Proving Temple's hypothesis for ¹Σg⁺, ³Σu⁺ and ¹Σu⁺ in Li₃⁷⁺ (line, R = 0.8 bohr)

Two electrons move in the continuum around fixed nuclei: Li(1), Li(2) and Li(3) lie on a line in that order, with spacing R, where R = 0.8. In atomic units Ĥ = h₁ + h₂ + 1/r₁₂, with h = −∇²/2 − 3/r_Li(1) − 3/r_Li(2) − 3/r_Li(3). Energies omit the nuclear repulsion, 2·9/0.8 + 9/1.6 = 28.125. The point group is D∞h, of whose rotations about the z axis only multiples of 45° are used to sort the states. In each of the sectors ¹Σg⁺ (totally symmetric), ³Σu⁺ (transforming like z) and ¹Σu⁺, the levels are E₀ ≤ E₁ ≤ …, with each multiplet counted once. How much repulsion must a bound on E₁ keep for Temple's inequality to bound E₀?

Bounds are rounded outwards (lower ones and ρ down, upper ones up). Gaps and widths come from the printed numbers, and the gaps are rounded up.

For a normalized ψ of K symmetrized correlated Gaussians, λ = ⟨Ĥ⟩ is an upper bound and r = (Ĥ − λ)ψ is the residual. If λ < ρ ≤ E₁, then (Ĥ − E₀)(Ĥ − ρ) ≥ 0, which gives Temple's E₀ ≥ λ − ‖r‖²/(ρ − λ). Even with half its kinetic energy, h is certified to stay above −17.4. So with T the electrons' kinetic energy and any s > 0, Ĥ + c ≥ (T + s)/2 for c = 34.8 + s/2. Dividing the product by Ĥ + c discounts the residual's short wavelengths, and gives the weighted bound E₀ ≥ λ − μ(ρ + c)/(ρ − λ) for a certified μ ≥ 2⟨r|(T + s)⁻¹|r⟩. Both norms are rounded up far enough to cover the rounding of λ.

The states of h below −1.82 are counted by the eigenvalues above 1 of its Birman–Schwinger kernel. Expanding that in 1950 Sturmians, with a bound on the rest, shows that eigenvalue number 32 is at most 0.968, so there are only 31: 6×σg + 5×σu + 4×πu + 2×πg + 2×δg + δu + φu. Gaussian orbitals |i⟩ approximate those, and 2×πu + 2×σg + πg + 2×σu + δg more, marked °, allow for correlation. Bounds on their residuals prove h ≥ Σ eᵢ|i⟩⟨i| − 1.82(1 − P), where P projects on all 43. These are the main ones used below, with their radius about the centre of charge, their mean inverse distance from each kind of centre (which shows where they sit) and their e:

orbital | √⟨r²⟩ | ⟨1/r_Li(1)⟩ | ⟨1/r_Li(2)⟩ | e
1σg | 0.586 | 1.46 | 2.83 | −12.307
1σu | 0.880 | 1.99 | 1.33 | −9.880
2σg | 0.934 | 1.78 | 1.92 | −7.748
3σg | 1.4 | 0.84 | 0.97 | −4.839
2σu | 1.8 | 0.81 | 0.76 | −4.073
4σg | 2.0 | 0.70 | 0.79 | −3.389
3σu | 1.6 | 0.87 | 0.79 | −3.047
4σu | 3.0 | 0.46 | 0.46 | −2.301
6σu° | 1.8 | 1.11 | 1.32 | −0.835
7σu° | 1.6 | 2.14 | 1.19 | −0.149
8σg° | 1.5 | 1.22 | 2.92 | −0.075

Without repulsion a configuration has its bare energy, the sum of its e. A state with an electron outside P is only known to lie above −12.307 − 1.82 = −14.127, a ceiling on every bound from these orbitals. Bazley's projection restores part of the repulsion: by Cauchy–Schwarz, 1/r₁₂ is at least the operator that is (Q r₁₂ Q)⁻¹ on a set Q of configurations and 0 elsewhere, so that replacement lowers every level. A bound is set either by an eigenvalue of the matrix inside Q or by something left outside. Q starts from the lowest two configurations. Each later step adds the lowest one outside if that holds the bound down, and otherwise the one that gains most at that step. The first few give a certificate: with their bare energies D on a diagonal and a rounded matrix M ≥ Q r₁₂ Q, completing squares in D + M⁻¹ − x leaves as many negative ones as there are eigenvalues below x. That is done with the exact M⁻¹ and shown rounded, without terms under 0.0005, and rounding M and x can leave it a little below the table's row for the same configurations. The conclusions use each table's last row, and not these short certificates. Each table also shows how far below λ the two bounds on E₀ fall with that ρ, rounded up.

¹Σg⁺ has 8·9/2 (σg⊗σg) + 7·8/2 (σu⊗σu) + 6·7/2 (πu⊗πu) + 3·4/2 (πg⊗πg) + 3·4/2 (δg⊗δg) + 1·2/2 (δu⊗δu) + 1·2/2 (φu⊗φu) = 99 configurations. With K = 256 (63 s), λ = −22.9355239, ‖r‖² = 0.415, s = 5, c = 37.3 and μ = 3.24×10⁻⁶.

added to Q | its bare energy | ρ set by | ρ | ρ − λ | Temple gap | weighted gap
nothing |  | 1σg 2σg | −20.055 | 2.8805239 | 0.145 | 0.0000194
(1σg)² | −12.307 − 12.307 = −24.614 | 1σg 2σg | −20.055 | 2.8805239 | 0.145 | 0.0000194
1σg 2σg | −12.307 − 7.748 = −20.055 | (1σu)² | −19.760 | 3.1755239 | 0.131 | 0.0000179
(1σu)² | −9.880 − 9.880 = −19.760 | Q's matrix | −19.084 | 3.8515239 | 0.108 | 0.0000154
(2σg)² | −7.748 − 7.748 = −15.496 | Q's matrix | −19.032 | 3.9035239 | 0.107 | 0.0000152
1σg 4σg | −12.307 − 3.389 = −15.696 | Q's matrix | −19.018 | 3.9175239 | 0.106 | 0.0000152
1σg 8σg° | −12.307 − 0.075 = −12.382 | Q's matrix | −19.000 | 3.9355239 | 0.106 | 0.0000151
all 99 |  | Q's matrix | −18.906 | 4.0295239 | 0.103 | 0.0000148

Dropping the repulsion already gives ρ > λ. For the first three, with x = −19.085:

rows of M | rows of M⁻¹, to four decimals | diagonal of D + M⁻¹ − x
0.747  −0.219  0.191 | 1.4625  0.2767  −0.1671 | −4.0665
−0.219  0.948  −0.347 | 0.2767  1.2453  0.3457 | 0.2753
0.191  −0.347  1.097 | −0.1671  0.3457  1.0500 | 0.3750

The quadratic form is about −4.066(v₁ − 0.068v₂ + 0.041v₃)² + 0.382(v₃ + 0.876v₂)² + 0.0014v₂². Outside Q nothing is below 1σg 3σg at −17.146, so E₁ ≥ −19.085, against the table's −19.084.

³Σu⁺ has 8·7 (σg⊗σu) + 6·3 (πu⊗πg) + 3·1 (δg⊗δu) = 77 configurations. With K = 256 (65 s), λ = −21.2152288, ‖r‖² = 0.449, s = 10, c = 39.8 and μ = 3.06×10⁻⁶.

added to Q | its bare energy | ρ set by | ρ | ρ − λ | Temple gap | weighted gap
nothing |  | 1σu 2σg | −17.628 | 3.5872288 | 0.126 | 0.0000190
1σg 1σu | −12.307 − 9.880 = −22.187 | 1σu 2σg | −17.628 | 3.5872288 | 0.126 | 0.0000190
1σu 2σg | −9.880 − 7.748 = −17.628 | Q's matrix | −16.887 | 4.3282288 | 0.104 | 0.0000162
2σg 2σu | −7.748 − 4.073 = −11.821 | Q's matrix | −16.862 | 4.3532288 | 0.104 | 0.0000162
2σg 6σu° | −7.748 − 0.835 = −8.583 | Q's matrix | −16.851 | 4.3642288 | 0.103 | 0.0000161
2σg 4σu | −7.748 − 2.301 = −10.049 | Q's matrix | −16.838 | 4.3772288 | 0.103 | 0.0000161
2σg 3σu | −7.748 − 3.047 = −10.795 | Q's matrix | −16.829 | 4.3862288 | 0.103 | 0.0000161
all 77 |  | Q's matrix | −16.790 | 4.4252288 | 0.102 | 0.0000160

Dropping the repulsion already gives ρ > λ. For the first three, with x = −16.863:

rows of M | rows of M⁻¹, to four decimals | diagonal of D + M⁻¹ − x
1.162  −0.333  −0.043 | 0.9260  0.2214  0.0543 | −4.3980
−0.333  1.463  −0.285 | 0.2214  0.7571  0.1189 | −0.0079
−0.043  −0.285  1.894 | 0.0543  0.1189  0.5471 | 5.5891

The quadratic form is about 5.589(v₃ + 0.010v₁ + 0.021v₂)² − 4.398(v₁ − 0.050v₂)² + 0.0006v₂². Outside Q nothing is below 1σg 2σu at −16.380, so E₁ ≥ −16.863, against the table's −16.862.

¹Σu⁺ has 8·7 (σg⊗σu) + 6·3 (πu⊗πg) + 3·1 (δg⊗δu) = 77 configurations. With K = 256 (57 s), λ = −20.6126092, ‖r‖² = 0.489, s = 10, c = 39.8 and μ = 3.78×10⁻⁶.

added to Q | its bare energy | ρ set by | ρ | ρ − λ | Temple gap | weighted gap
nothing |  | 1σu 2σg | −17.628 | 2.9846092 | 0.164 | 0.0000281
1σg 1σu | −12.307 − 9.880 = −22.187 | 1σu 2σg | −17.628 | 2.9846092 | 0.164 | 0.0000281
1σu 2σg | −9.880 − 7.748 = −17.628 | 1σg 2σu | −16.380 | 4.2326092 | 0.116 | 0.0000210
1σg 2σu | −12.307 − 4.073 = −16.380 | Q's matrix | −16.312 | 4.3006092 | 0.114 | 0.0000207
1σu 4σg | −9.880 − 3.389 = −13.269 | Q's matrix | −16.289 | 4.3236092 | 0.114 | 0.0000206
2σg 3σu | −7.748 − 3.047 = −10.795 | Q's matrix | −16.275 | 4.3376092 | 0.113 | 0.0000206
2σg 7σu° | −7.748 − 0.149 = −7.897 | Q's matrix | −16.258 | 4.3546092 | 0.113 | 0.0000205
all 77 |  | Q's matrix | −16.108 | 4.5046092 | 0.109 | 0.0000199

Dropping the repulsion already gives ρ > λ. For the first three, with x = −16.314:

rows of M | rows of M⁻¹, to four decimals | diagonal of D + M⁻¹ − x
0.780  −0.158  −0.196 | 1.3669  0.2483  0.1375 | −4.5061
−0.158  0.801  0.124 | 0.2483  1.3076  −0.0658 | −0.0064
−0.196  0.124  1.724 | 0.1375  −0.0658  0.6004 | 0.5344

The quadratic form is about −4.506(v₁ − 0.055v₂ − 0.031v₃)² + 0.539(v₃ − 0.108v₂)² + 0.0010v₂². Outside Q nothing is below 1σg 3σu at −15.354, so E₁ ≥ −16.314, against the table's −16.312.

Below, E₀ is enclosed by λ and the smallest gap. Separate Ritz calculations bound E₁ from above. The width of E₀'s enclosure is given relative to the ionization energy (the ion's ground energy, from a separate trial function, less this level's upper bound: −12.304 + 22.935 = 10.631 for ¹Σg⁺, −12.304 + 21.215 = 8.911 for ³Σu⁺, −12.304 + 20.612 = 8.308 for ¹Σu⁺).

sector | leading configurations of E₀ → E₁ (uncertified) | E₀ | width | E₁ | E₁ − E₀
¹Σg⁺ | (1σg)² (97%) → (1σu)² (48%) | [−22.9355387, −22.9355239] | 0.00014% | [−18.906, −18.838] | [4.029, 4.098]
³Σu⁺ | 1σg 1σu (over 99%) → 1σu 2σg (99%) | [−21.2152448, −21.2152288] | 0.00018% | [−16.79, −16.767] | [4.425, 4.449]
¹Σu⁺ | 1σg 1σu (98%) → 1σu 2σg (94%) | [−20.6126291, −20.6126092] | 0.00024% | [−16.108, −15.942] | [4.504, 4.671]

The lowest triplet is ³Σu⁺, as the same methods give ³Σg⁺ ≥ −19.003, ³Πu ≥ −17.485, ³Πg ≥ −15.896 and at least −15.248 in every other sector.